Which solvable potential comes closest to the field of an exponential charge?

In the continuum in three dimensions, H = −½∇² + V(r) in atomic units, with V(r) = −1/r + (1/r + 1)e^(−2r). With n radial nodes, bound the levels (n = 0, ℓ = 3), (n = 1, ℓ = 2), (n = 0, ℓ = 4) and (n = 3, ℓ = 0) by pointwise comparison with solvable potentials. Errors, in brackets, are relative to the binding energy.

Bounds are rounded outwards (lower ones down, upper ones up). Errors and the gap come from the printed numbers.

Let U be V plus the centrifugal term. If U − W ≥ c everywhere, min–max puts each level above c plus W's level, and U − W ≤ c puts it below. Each c is proved in interval arithmetic, for rounded parameters. Only some of the forms tried are listed. On each side the last is the best, leaving aside any that barely improves on a simpler one. Errors are measured from the middle of the node count's interval.

For n = 0, ℓ = 3, U = −1/r + (1/r + 1)e^(−2r) + 6/r², and a validated node count gives −0.031249334 < E < −0.031249333.
- The Coulomb form, W = ½[s(s − 1)/r² − b/r], has the level ½[−b²/(2n + 2s)²]. With s = 4 and b = 2: W = 6/r² − 1/r and U − W ≥ 0, tightest at r = ∞. Adding ½[−(2/8)²] ≈ −0.031250000 gives E ≥ −0.03125000 (0.0021%).
- From below, the search found no gain from moving s away from 4 in the Coulomb form.
- The oscillator form, W = ½[s(s − 1)/r² + b²r²], has the level ½[b(4n + 2s + 1)]. With s = 4 and b = 0.0111: W = 6/r² + 0.000061605r² and U − W ≤ −0.07464, tightest at r ≈ 20. Adding ½[0.0111·9] ≈ 0.04995 gives E ≤ −0.0246 (21%).
- Kratzer, with s = 4.09 and b = 2.07: W = 6.31905/r² − 1.035/r and U − W ≤ 0.00096, tightest at r ≈ 18. Adding ½[−(2.07/8.18)²] ≈ −0.032019 gives E ≤ −0.03105 (0.64%).
The gap is 0.64%. This is how far the two best curves lie from U:
r | 7.9 | 12 | 17 | 24 | 32
probability inside r | 2% | 15% | 48% | 85% | 98%
Coulomb, below | 2×10⁻⁷ | 4×10⁻¹¹ | under 10⁻¹² | under 10⁻¹² | under 10⁻¹²
Kratzer, above | 0.001642 | 0.000259 | 0.000005 | 0.000056 | 0.000178

For n = 1, ℓ = 2, U = −1/r + (1/r + 1)e^(−2r) + 3/r², and a validated node count gives −0.0312025 < E < −0.0312024.
- Coulomb, with s = 3 and b = 2: W = 3/r² − 1/r and U − W ≥ 0, tightest at r = ∞. Adding ½[−(2/8)²] ≈ −0.0312500 gives E ≥ −0.031250 (0.15%).
- Oscillator, with s = 3 and b = 0.00598: W = 3/r² + 0.0000178802r² and U − W ≤ −0.04941, tightest at r ≈ 30. Adding ½[0.00598·11] ≈ 0.03289 gives E ≤ −0.0165 (47%).
- Kratzer, with s = 3.13 and b = 2.08: W = 3.33345/r² − 1.04/r and U − W ≤ 0.0012, tightest at r ≈ 17. Adding ½[−(2.08/8.26)²] ≈ −0.031706 gives E ≤ −0.03050 (2.3%).

For n = 0, ℓ = 4, U = −1/r + (1/r + 1)e^(−2r) + 10/r², and a validated node count gives −0.0199999966 < E < −0.0199999965.
- Coulomb, with s = 5 and b = 2: W = 10/r² − 1/r and U − W ≥ 0, tightest at r = ∞. Adding ½[−(2/10)²] ≈ −0.02000000000 gives E ≥ −0.0200000000 (0.000017%).
- Oscillator, with s = 5 and b = 0.00611: W = 10/r² + 0.00001866605r² and U − W ≤ −0.05013, tightest at r ≈ 30. Adding ½[0.00611·11] ≈ 0.03361 gives E ≤ −0.0165 (17%).
- Kratzer, with s = 5.07 and b = 2.05: W = 10.31745/r² − 1.025/r and U − W ≤ 0.0004923, tightest at r ≈ 25. Adding ½[−(2.05/10.14)²] ≈ −0.02043628 gives E ≤ −0.019943 (0.28%).

For n = 3, ℓ = 0, U = −1/r + (1/r + 1)e^(−2r), and a validated node count gives −0.02731 < E < −0.02730.
- Coulomb, with s = 1 and b = 2: W = −1/r and U − W ≥ 0, tightest at r = ∞. Adding ½[−(2/8)²] ≈ −0.03125 gives E ≥ −0.0313 (15%).
- Oscillator, with s = 1 and b = 0.00232: W = 0.0000026912r² and U − W ≤ −0.02628, tightest at r ≈ 57. Adding ½[0.00232·15] ≈ 0.01740 gives E ≤ −0.0088 (68%).
- Kratzer, with s = 1.44 and b = 2.06: W = 0.3168/r² − 1.03/r and U − W ≤ 0.00072, tightest at r ≈ 21. Adding ½[−(2.06/8.88)²] ≈ −0.02691 gives E ≤ −0.0261 (4.4%).

By these comparisons, the step from (n = 0, ℓ = 3) up to (n = 1, ℓ = 2) is between −0.00020 and 0.00075, which leaves their order open.